²¹³Pb in the g9/2–i11/2–j15/2 shell model with a Gaussian force, spin 5/2

²¹³Pb is modelled as five neutrons outside an inert ²⁰⁸Pb core, in the finite basis of the orbits 1g9/2, 0i11/2 and 0j15/2 at ε = 0, 0.8 and 1.4 MeV. They interact only through the force v exp(−r₁₂²/(0.6 b)²), for oscillator orbitals of length b, with v = −48 MeV in spin singlets and 0 MeV in triplets. Bound E, the lowest of the 906 levels with spin I = 5/2 and either parity.

Bounds are rounded outwards (lower ones down, upper ones up). Gaps come from the printed numbers, and each set of other percentages is rounded to sum to 100%, counting any unlisted rest.

Diagonal elements of the interaction V, in MeV:
g9/2–g9/2, J = 0, 2, 4, 6, 8: −0.74, −0.24, −0.12, −0.08, −0.05
g9/2–i11/2, J = 1…10: 0, −0.02, −0.01, −0.03, −0.01, −0.05, −0.01, −0.10, −0.01, −0.29
g9/2–j15/2, J = 3…12: −0.41, −0.06, −0.16, −0.02, −0.11, −0.01, −0.08, −0.005, −0.05, 0
i11/2–i11/2, J = 0, 2, 4, 6, 8, 10: −0.85, −0.30, −0.15, −0.10, −0.07, −0.04
i11/2–j15/2, J = 2…13: −0.003, −0.02, −0.002, −0.04, −0.002, −0.07, −0.001, −0.11, −0.001, −0.19, −0.001, −0.56
j15/2–j15/2, J = 0, 2, 4, 6, 8, 10, 12, 14: −0.91, −0.35, −0.18, −0.12, −0.09, −0.07, −0.05, −0.04
Between J = 0 pairs in g9/2, i11/2, j15/2, V ≈ [−0.74, −0.37, −0.43; −0.37, −0.85, −0.84; −0.43, −0.84, −0.91].

Average over all determinants of (g9/2)⁵. Pair counts times means of the unrounded V are 10·(−0.111) for g9/2–g9/2. With Σε = 0, this centroid, taken without regard to spin, is −1.11.

H is the sum over 10 pairs of V + (ε₁ + ε₂)/4, whose lowest eigenvalues are at least −1.571 (J = 0⁺), −0.359 (J = 0⁺), −0.352 (J = 2⁺) and −0.148 (J = 4⁺). So E ≥ 10·(−1.571) ≥ −15.71. By Sasaki's bound one pair state holds at most (5 − 1)/2 = 2 pairs, so filling the multiplets gives E ≥ 2·(−1.571) + 2·(−0.359) + 6·(−0.352) ≥ −5.98.

Minimizing ⟨H⟩ over two-body density matrices that obey necessary conditions gives a lower bound. Coupled to good angular momentum, the matrix has 91 entries, with ⟨I²⟩ = 35/4 (which fixes the spin only on average). D, Q and G require ⟨O†O⟩ ≥ 0 for O = aa, a†a† and a†a, and T1 and T2 require ⟨O†O + OO†⟩ ≥ 0 for a†a†a† and a†a†a, in blocks labelled by the rank and parity of O. Where a row's optimum clearly violates a block not yet imposed, one is named.
conditions | blocks, largest size | E ≥ | gap | violated eigenvalue | time
D | 25, 4 | −10.13 | 435% | G(1⁺): −0.43 | 40 ms
DQ | 50, 4 | −10.13 | 435% | G(1⁺): −0.43 | 0.1 s
DG | 53, 5 | −2.63 | 58% | T2(3/2⁺): −0.082 | 0.2 s
DQG | 78, 5 | −2.63 | 58% | T2(3/2⁺): −0.082 | 0.2 s
+T1 | 117, 24 | −2.63 | 58% | T2(3/2⁺): −0.066 | 1 s
+T2 | 160, 73 | −2.60 | 56% | – | 9.6 s
From above, diagonalization in the better parity sector (11,467 states, 1 s) gives −1.48. So −2.60 ≤ E ≤ −1.48 MeV, with the lower bound from the +T2 row, whose own certificate isn't printed. Gaps to that upper bound are shares of 1.99 MeV, the depth of V's lowest eigenvalue.

In the trial state, the DQG certificate's squares make up its gap of 1.15 MeV (G 99%, D 1%). Of its 28 G blocks, these matter most. Listed, from unrounded values, are the lowest eigenvalue at the DQ optimum, the MeV lost if the block is dropped, its squares' value in the trial state, and the main transitions in its leading square.
block | eigenvalue | loss | value | transitions
(1⁺) | −0.43 | 0.33 | 0.06 | 46% j15/2→j15/2, 40% i11/2→i11/2, 8% i11/2→g9/2
(3⁻) | −0.27 | 0.043 | 0.04 | 68% j15/2→g9/2, 21% j15/2→i11/2, 8% i11/2→j15/2
(3⁺) | −0.43 | 0.030 | 0.39 | 65% j15/2→j15/2, 31% g9/2→g9/2
(2⁻) | −0.34 | 0.027 | <0.001 | 74% j15/2→i11/2, 26% i11/2→j15/2
(5⁺) | −0.43 | 0.024 | 0.22 | 82% j15/2→j15/2, 15% g9/2→g9/2
(7⁺) | −0.43 | 0.017 | 0.22 | 74% j15/2→j15/2, 24% g9/2→g9/2
(4⁻) | −0.20 | 0.0083 | 0.01 | 67% j15/2→i11/2, 25% i11/2→j15/2, 8% j15/2→g9/2
(2⁺) | −0.31 | 0.0079 | 0.02 | 95% i11/2→g9/2, 5% g9/2→i11/2

The orbits' occupations (uncertified), and the number of pairs in the fullest J = 0 state:
optimum | g9/2 | i11/2 | j15/2 | pairs
DQ | 1.44 | 2.01 | 1.55 | 6.55
DQG | 4.12 | 0.59 | 0.29 | 1.96
+T1 | 4.11 | 0.60 | 0.29 | 1.96
+T2 | 4.13 | 0.57 | 0.29 | 1.96
diagonalization | 4.74 | 0.18 | 0.08 | 0.47

The lowest level of each of these spins, with the same H, has these two lower bounds and upper bound:
I | DQG | +T2 | E ≤
1/2 | −2.65 | −2.63 | −1.16
3/2 | −2.64 | −2.62 | −1.41
5/2 | −2.63 | −2.60 | −1.48
7/2 | −2.62 | −2.58 | −1.58
9/2 | −2.60 | −2.55 | −2.11
11/2 | −2.57 | −2.51 | −1.51
13/2 | −2.54 | −2.47 | −1.45
These figures can't order I = 1/2, 3/2, 5/2, 7/2, 11/2 or 13/2 against I = 9/2.